Barta bounds for the 1sσ level of MgH¹²⁺ at R = 0.15

An electron in ℝ³ has H = −½Δ − 12/r_A − 1/r_B in atomic units, with A and B fixed 0.15 apart. With ξ = (r_A+r_B)/0.15 and η = (r_B−r_A)/0.15, 1sσ is f(ξ)g(η), where f has no node and g has no node. We enclose its energy E without any integral.

Bounds are rounded outwards (lower ones down, upper ones up). Gaps come from the printed bounds.

The atomic ψ = exp(−12r_A) has Hψ/ψ = −72 − 1/r_B, which has no floor. With both cusps, exp(−12r_A − r_B) has Hψ/ψ = −145/2 − 12cos θ, where AB subtends θ at the electron, so −169/2 ≤ E ≤ −121/2.

For E = −(800/9)p², 2r_Ar_B(H−E) acts on fg as the sum of
X = −(ξ²−1)∂² − 2ξ∂ + p²(ξ²−1) − 1.95ξ and Y = −(1−η²)∂² + 2η∂ + p²(1−η²) − 1.65η.
X's lowest eigenvalue α and Y's lowest β grow with p and cancel at 1sσ, so α + β ≥ 0 at some p proves E ≥ −(800/9)p². By Barta's inequality they lie within the ranges of Xf/f and Yg/g for positive trial functions.

From below, take p = 0.945, t = (ξ−1)/(ξ+1) in [0,1), and f = (ξ+1)^(0.04) e^(−0.945ξ). Then Xf/f has the term (1.89×1.04 − 1.95)ξ ≥ 0.0156, and the rest is −0.1156 − 0.0016t, which runs from −0.1156 at t = 0 to −0.1172 at 1. Adding the ξ term's 0.0156, α ≥ −0.102.
Put g = exp(∫v dη) with v = 0.83 + 0.06η. Then Yg/g = 0.8930 − 1.65η − 0.8930η² − (1−η²)(0.7489 + 0.0996η + 0.0036η²) + 2η(0.83 + 0.06η)
= 0.1441 − 0.0896η − 0.0277η² + 0.0996η³ + 0.0036η⁴,
whose turning and end values are 0.1100 at η = −1, 0.1699 at −0.47, 0.1021 at 0.64 and 0.1300 at 1. So β ≥ 0.102, α + β ≥ 0, and E ≥ −(800/9)(0.945)² ≥ −79.4. Here and below, coefficients are shown rounded, but each step and value uses the exact ones.

From above, take p = 0.936, and f = (ξ+1)^(0.041) e^(−0.936ξ). Then Xf/f has the term (1.872×1.041 − 1.95)ξ ≤ −0.001248, and the rest is −0.1178 − 0.0017t, which runs from −0.1178 at t = 0 to −0.1194 at 1. Adding the ξ term's −0.001248, α ≤ −0.119.
Put g = exp(∫v dη) with v = 0.858 + 0.025η. Then Yg/g = 0.8761 − 1.65η − 0.8761η² − (1−η²)(0.7612 + 0.0429η + 0.0006η²) + 2η(0.858 + 0.025η)
= 0.1149 + 0.0231η − 0.0656η² + 0.0429η³ + 0.0006η⁴,
whose turning and end values are −0.0160 at η = −1, 0.1173 at 0.23, 0.1137 at 0.78 and 0.1160 at 1. So β ≤ 0.118, α + β ≤ −0.001, and E ≤ −(800/9)(0.936)² ≤ −77.87.

At p = 0.945, β's floor 0.102 becomes −1.53 without the coefficient 0.83 and −0.01 without the coefficient 0.06. Without (ξ+1)^(0.04), Xf/f would fall like −0.06ξ and give no bound.

Tuning p and the polynomials in the two exponents, of the listed degrees in t and η, gives these bounds on E. It starts from a fit to the finite-difference results below. The slack is how far the floors lie under α and β at the true p.
degrees | lower | upper | gap/(−E) | slack under α, β | time
0, 0 | −251 | −26 | 288% | 0.001, 2 | 4 ms
0, 1 | −84.6 | −77.4 | 9.2% | 0.001, 0.1 | 30 ms
1, 2 | −78.91 | −77.99 | 1.2% | 4×10⁻⁵, 0.02 | 80 ms
1, 3 | −78.36 | −78.19 | 0.22% | 4×10⁻⁵, 0.003 | 70 ms
2, 4 | −78.257 | −78.235 | 0.028% | 1×10⁻⁶, 0.0003 | 80 ms
3, 6 | −78.244845 | −78.244804 | 5.2×10⁻⁵% | <10⁻⁶, <10⁻⁶ | 0.1 s

Finite differences, uncertified, give E ≈ −78.2448 and α = −β ≈ −0.1131. At degree 2, the best Yg/g touches its floor at −1.00 (weight 0.15) and 0.66 (weight 0.85), the weights being the Lagrange multipliers of the search for the highest floor. As a distribution these have ⟨η⟩ = 0.41 and ⟨η²⟩ = 0.52, against the true 0.48 and 0.44.